Three electrons on a ring with a barrier

Three electrons (ħ = m = 1) move in the continuum on a ring of circumference 4, with −2 ≤ x ≤ 2, in the potential v(x) = 2χ[−0.5, 0.5], where χ is 1 on its interval and 0 elsewhere. They have the softened Coulomb repulsion w(r) = 0.5/√(r² + 1) along the chord r = (4/π)|sin(πΔx/4)|. E is the lowest doublet without flux. What does a flux Φ of half a quantum do?

Bounds, including those on w and one-electron levels, are rounded outwards (lower ones down, upper ones up). Tabulated gaps come from the printed numbers.

The lowest one-electron levels are:
Φ | orbital | free wavenumber | energy to first order in v | certified at least
0 | 1 | 0 | 0 + 0.500 | 0.261
0 | 2, 3 | ±(1/2)π | 1.234 + 0.500 ± 0.318 | 1.382, 2.114
0 | 4, 5 | ±π | 4.935 + 0.500 ± 0 | 5.394, 5.564
½ | 1, 2 | ±(1/4)π | 0.308 + 0.500 ± 0.450 | 0.347, 0.997
½ | 3, 4 | ±(3/4)π | 2.776 + 0.500 ± 0.150 | 3.078, 3.593
Dropping w gives E ≥ 2 × 0.261 + 1.382 = 1.904, and w ≥ w(4/π) ≥ 0.308 for each of three pairs raises that to 2.828.

A preliminary trial state gives E ≤ 3.04. Bazley's inequality w ≥ P[P(w + c)⁻¹P]⁻¹P − c holds for any projection P and shift c > 0. If P keeps the orbital products with energy under the cutoff 3.04 + 3c, all others stay at or above 3.04, and a finite matrix gives the bound. Projected singly, the pairs in the orbitals (1,1,2), even or odd under exchange, would trade means for harmonic means:
pair | number | ⟨w⟩ | 1/⟨1/(w + 0.2)⟩ − 0.2
(1,1) even | 1 | 0.403 | 0.396
(1,2) odd | 1.5 | 0.390 − 0.046 ≈ 0.344 | 0.341
(1,2) even | 0.5 | 0.390 + 0.046 ≈ 0.436 | 0.431
First order is about 1.904 + 0.403 + 1.5 × 0.344 + 0.5 × 0.436 ≈ 3.041. The cutoff 3.64 keeps three doublets and gives 3.028. The best trial state's main configurations in the first eight orbitals have these uncertified weights.
orbitals | energy | in that matrix's lowest state | in the best trial state
(1,1,2) | 2 × 0.261 + 1.382 = 1.904 | 1.0000 | 0.9991
(1,2,3) | 0.261 + 1.382 + 2.114 = 3.757 | left out | 0.0007
all others | – | under 0.0005 | 0.0002

Rayleigh–Ritz gives upper bounds, and gaps are relative to w's effect, 1.14.
c | cutoff | states | lower | upper | gap | time
0.2 | 3.64 | 3 | 3.028 | 3.042 | 1.2% | 30 ms
1 | 6.04 | 9 | 3.0379 | 3.0403 | 0.21% | 30 ms
3 | 12.04 | 31 | 3.03966 | 3.03979 | 0.011% | 40 ms
7 | 24.04 | 110 | 3.039711 | 3.039765 | 0.0047% | 50 ms
15 | 48.04 | 316 | 3.039712 | 3.039765 | 0.0046% | 0.099 s
30 | 93.04 | 896 | 3.039712 | 3.039765 | 0.0046% | 0.51 s
So 3.039712 ≤ E ≤ 3.039765. Even without w, the enclosures of the orbital energies would leave a gap of 5.0×10⁻⁵. The trial state has ⟨Σw⟩ ≈ 1.13 and largest natural occupations 2.000, 1.000, under 0.001, under 0.001.

The same method encloses the other states.
state | bound without w | main orbitals and weight | lower | upper | minus E
lowest quartet at Φ = 0 | 3.757 | (1,2,3), over 99% | 4.822524 | 4.822613 | [1.782759, 1.782901]
lowest doublet at Φ = ½ | 1.691 | (1,1,2), over 99% | 2.827515 | 2.827571 | [−0.212250, −0.212141]
lowest quartet at Φ = ½ | 4.422 | (1,2,3), over 99% | 5.488938 | 5.489032 | [2.449173, 2.449320]
The flux lowers the ground state by between 0.212141 and 0.212250. The ground state is a doublet at both fluxes.

Other repulsions give:
w | ground state at Φ = 0 | at Φ = ½ | shift
0.05/√(r² + 1) | doublet [2.01865, 2.01871] | doublet [1.80733, 1.80739] | [−0.21138, −0.21126]
0.125/√(r² + 1) | doublet [2.18907, 2.18913] | doublet [1.97758, 1.97765] | [−0.21155, −0.21142]
0.25/√(r² + 1) | doublet [2.47289, 2.47295] | doublet [2.26114, 2.26120] | [−0.21181, −0.21169]
0.75/√(r² + 1) | doublet [3.60547, 3.60553] | doublet [3.39291, 3.39298] | [−0.21262, −0.21249]